Closed-walk bounds for the Kitaev model on a 1/3-depleted square lattice, K = (3, 3, 1)

Spins 1/2, with their three Pauli matrices Γ, sit on an infinite square lattice with 1/3 of its sites removed. Its 2D cell has four sites (A1, A2, B, C), and A2(−1,1) is A2 shifted by (−1,1) cells. Each cell's five bonds form three symmetry classes:
class 1, K₁ = 3: A1–B, A2–B (making three-site paths)
class 2, K₂ = 3: A1–A2(−1,1) (making dimers)
class 3, K₃ = 1: A1–C, A2–C(0,−1) (making three-site paths)
A site uses a different Γ for each of its bonds in H = Σ K ΓᵢΓⱼ. Bound the ground-state energy per site, e, without assuming a flux sector.

Bounds are rounded outwards (lower ones down, upper ones up). Gaps come from the printed bounds.

Kitaev's mapping turns H into free Majorana fermions with conserved bond signs uᵢⱼ = −uⱼᵢ = ±1. For the best signs, e = −⟨|ε|⟩/2, averaged over the eigenvalues ε of Mᵢⱼ = iKuᵢⱼ. Row sums show |ε| ≤ 7. The moments μₙ = ⟨εⁿ⟩ count closed walks, and odd loops cancel against their reverses. Let w₁ be the mean product of iu around these loops, from −1 (π flux) to 1:
w₁: A1–B–A2–A1(1,−1)–C(1,−1)–A2(1,0)–B(1,0)–A1(1,0)–A2(0,1)–C, one decagon a cell
With ΣK² = 19 at A1, 18 at B and 2 at C,
  μ₂ = 29/2
  μ₄ = 805/2
  μ₆ = 25037/2
  μ₈ = 818917/2
  μ₁₀ = 27570929/2 + 3645w₁
  μ₁₂ = 945898057/2 + 419904w₁
  μ₁₄ = 32885435297/2 + 31220154w₁

Cauchy–Schwarz gives e ≥ −√μ₂/2 ≥ −1.9040. An even polynomial that touches t = |ε| from above at 2 and 11/2 uses more:
  130196 + 46533t² − 1272t⁴ + 16t⁶ − 148500t = (t − 2)²(2t − 11)²(269 + 60t + 4t²) ≥ 0.
Averaging gives 148500⟨|ε|⟩ ≤ 986481/2 for any flux. So e ≥ −109609/66000 > −1.6608.

For a trial sector, take u = 1 along each bond as listed. Then w₁ = 1, and this sector has μ₄ = 805/2 and μ₆ = 25037/2. Hölder's inequality gives e ≤ −√(μ₂³/μ₄)/2 ≤ −1.3760, and polynomials under |ε| of degree 8, 12, 16, 20 and 60 give −1.4770, −1.5098, −1.5255, −1.5348 and −1.5574. An uncertified band sum is −1.5614.

Any even polynomial above |ε| on [0, 7] bounds e from below once every loop is given its worst flux. A linear program picks one of each degree, and Sturm's theorem checks it. The last two columns describe the uncertified optimum, and like the gap they use the loop relations.
degree | loop types | e ≥ | with loop relations | relative gap to −1.5574 | touches at t | w₁
2 | 0 | −1.9040 | −1.9040 | 22% | 3.8 | –
4 | 0 | −1.7730 | −1.7730 | 14% | 3.0, 7.0 | –
6 | 0 | −1.6583 | −1.6583 | 6.5% | 1.8, 5.6 | –
8 | 0 | −1.6384 | −1.6384 | 5.2% | 1.6, 5.4, 7.0 | –
10 | 1 | −1.6080 | −1.6080 | 3.2% | 1.2, 4.3, 5.9 | 1
12 | 1 | −1.6014 | −1.6014 | 2.8% | 1.1, 4.0, 5.8, 7.0 | 1
14 | 1 | −1.5895 | −1.5895 | 2.1% | 0.9, 3.3, 5.1, 6.0 | 1
16 | 3 | −1.5866 | −1.5863 | 1.9% | 0.8, 3.1, 4.9, 6.0, 7.0 | 1
18 | 4 | −1.5810 | −1.5803 | 1.5% | 0.7, 2.7, 4.3, 5.5, 6.1 | 1
20 | 5 | −1.5795 | −1.5786 | 1.4% | 0.7, 2.6, 4.2, 5.4, 6.0, 7.0 | 1
The 22 loop relations at degree 20 are the linear inequalities that follow when two loops' signs fix that of a third.

The best lower bound is the table's entry for degree 20 with loop relations, from a separate polynomial that isn't printed. So −1.5786 ≤ e ≤ −1.5574. The 0.0212 between the bounds is too wide for this energy argument to fix the sign of w₁.